Bounds on the pair-binding energy of a 12-site piece of the triangular lattice in the attractive Hubbard model

The sites, with one orbital each, lie on a triangular grid:

   1
 2   3   4   5   6
       7       8
         9  10  11
          12

The 17 nearest-neighbour bonds are 1–2–3–4–5–6, 9–10–11, 1–3, 3–7, 4–7, 5–8, 6–8, 7–9, 8–10, 8–11, 9–12 and 10–12. The Hamiltonian is H = −t Σ hᵢⱼ + U Σ nᵢ↑nᵢ↓, where hᵢⱼ = Σσ (c†ᵢσ cⱼσ + h.c.) hops along a bond. Here t = 1 and U = −8, so energies are in units of t.

E(N) is the lowest energy of this finite lattice model with N electrons and any spin. We bound Δ = E(14) + E(12) − 2E(13).

Bounds are rounded outwards (lower ones down, upper ones up). Differences and percentages come from the printed numbers.

The one-electron levels are −3.021, −2.498, −1.879, −1.239, −0.360, 0.347, 1 (twice), 1.323, 1.532, 1.795 and 2, so 13 free electrons leave an open shell, with one in the two orbitals at 1.

energy | N = 12 | N = 13 | N = 14 | second difference
free electrons | −17.300 | −16.300 | −15.300 | 0.000
least interaction energy | −48 | −48 | −56 | −8
best determinant found (upper bounds) | −51.207 | −52.717 | −58.952 | −4.725
Lanczos vector (upper bounds) | −53.085 | −54.653 | −60.631 | −4.410

The Lanczos vectors have spins 0, 1/2 and 0. To prove Δ < 0, a lower bound on E(13) must exceed the mean of its neighbours' upper bounds, −56.858. For each N we minimize ⟨H⟩ over moments for which ⟨A†B⟩ is a positive semidefinite matrix and ⟨A†(Σnᵢ − N)⟩ = 0, averaging over the four permutations of the sites that preserve H, and verify the dual solution in interval arithmetic. For N = 13 every multiplet has a member with total Sᶻ = ½, so that is fixed too. Rung 0 draws A and B from 1, cᵢσ, nᵢ, nᵢ↑nᵢ↓, cᵢ↑cᵢ↓ and the spins Sᵢ, and each later rung adds a family, all together with adjoints, spin-rotated images and i ↔ j.

rung | added | most moments | seconds | E(12) ≥ | E(13) ≥ | E(14) ≥ | Δ ≥ | Δ ≤
0 | – | 422 | 0.3 | −65.300 | −64.300 | −71.300 | −27.294 | 14.884
1 | nᵢ↓cᵢ↑ on the 12 sites | 604 | 0.5 | −54.835 | −56.978 | −62.211 | −7.740 | 0.240
2 | c†ⱼ↓cᵢ↑cᵢ↓ on the 17 bonds | 1591 | 3.0 | −54.341 | −56.458 | −61.792 | −6.827 | −0.800
3 | nᵢcⱼ↑ on the 17 bonds | 3214 | 17 | −53.477 | −55.644 | −61.005 | −5.176 | −2.428

Rung 2 is the first to prove Δ < 0, so no chemical potential makes N = 13 the ground state. Moving one electron between two separate copies that hold 13 each lowers their total energy by 2.428 to 5.176. The last brackets on the three energies are 0.392, 0.991 and 0.374 wide, which makes that on Δ 2.748 wide, or 62% of the trial states' |Δ|.

Rung 2 gives these bounds when it is told less about the sector. With only the mean number fixed, it admits an equal mixture of 12 and 14 electrons, so no list of operators could prove Δ < 0.

rung 2 with | E(12) ≥ | E(13) ≥ | E(14) ≥ | Δ ≥ | Δ ≤
no condition on Sᶻ | −54.341 | −58.099 | −61.792 | −6.827 | 2.482
only ⟨Σnᵢ⟩ = N | −54.341 | −58.100 | −61.792 | −6.827 | 2.484

These are some of the last rung's uncertified moments, with the symmetry-averaged trial states' in brackets.

moment | N = 12 | N = 13 | N = 14
⟨n₁⟩ | 0.958 (0.881) | 1.184 (0.865) | 1.363 (1.425)
⟨n₃⟩ | 0.754 (0.665) | 0.824 (0.786) | 0.834 (0.840)
⟨n₄⟩ | 1.118 (1.246) | 1.130 (1.050) | 1.195 (1.233)
⟨n₅⟩ | 0.994 (0.939) | 1.083 (1.266) | 1.100 (1.077)
⟨n₆⟩ | 1.133 (1.224) | 1.252 (1.580) | 1.385 (1.391)
⟨n₈⟩ | 0.800 (0.729) | 0.817 (0.634) | 0.841 (0.765)
⟨n₁₁⟩ | 1.239 (1.296) | 1.244 (1.422) | 1.399 (1.375)
Σ⟨nᵢ↑nᵢ↓⟩ | 5.411 (5.426) | 5.606 (5.550) | 6.484 (6.502)

Around other electron numbers, rung 2 gives:

N | E(N) ≥ | E(N) ≤ | Δ ≥ | trial Δ | Δ ≤
9 | −40.733 | −39.286 | – | – | –
10 | −46.445 | −45.328 | 1.155 | 4.292 | 6.526
11 | −48.768 | −47.078 | −6.630 | −4.257 | −0.877
12 | −54.341 | −53.085 | 0.944 | 4.439 | 6.951
13 | −56.458 | −54.653 | −6.827 | −4.410 | −0.800
14 | −61.792 | −60.631 | 0.947 | 4.501 | 6.823
15 | −63.857 | −62.108 | −6.596 | −4.475 | −0.977
16 | −69.020 | −68.060 | 1.273 | 4.676 | 6.596
17 | −70.990 | −69.336 | – | – | –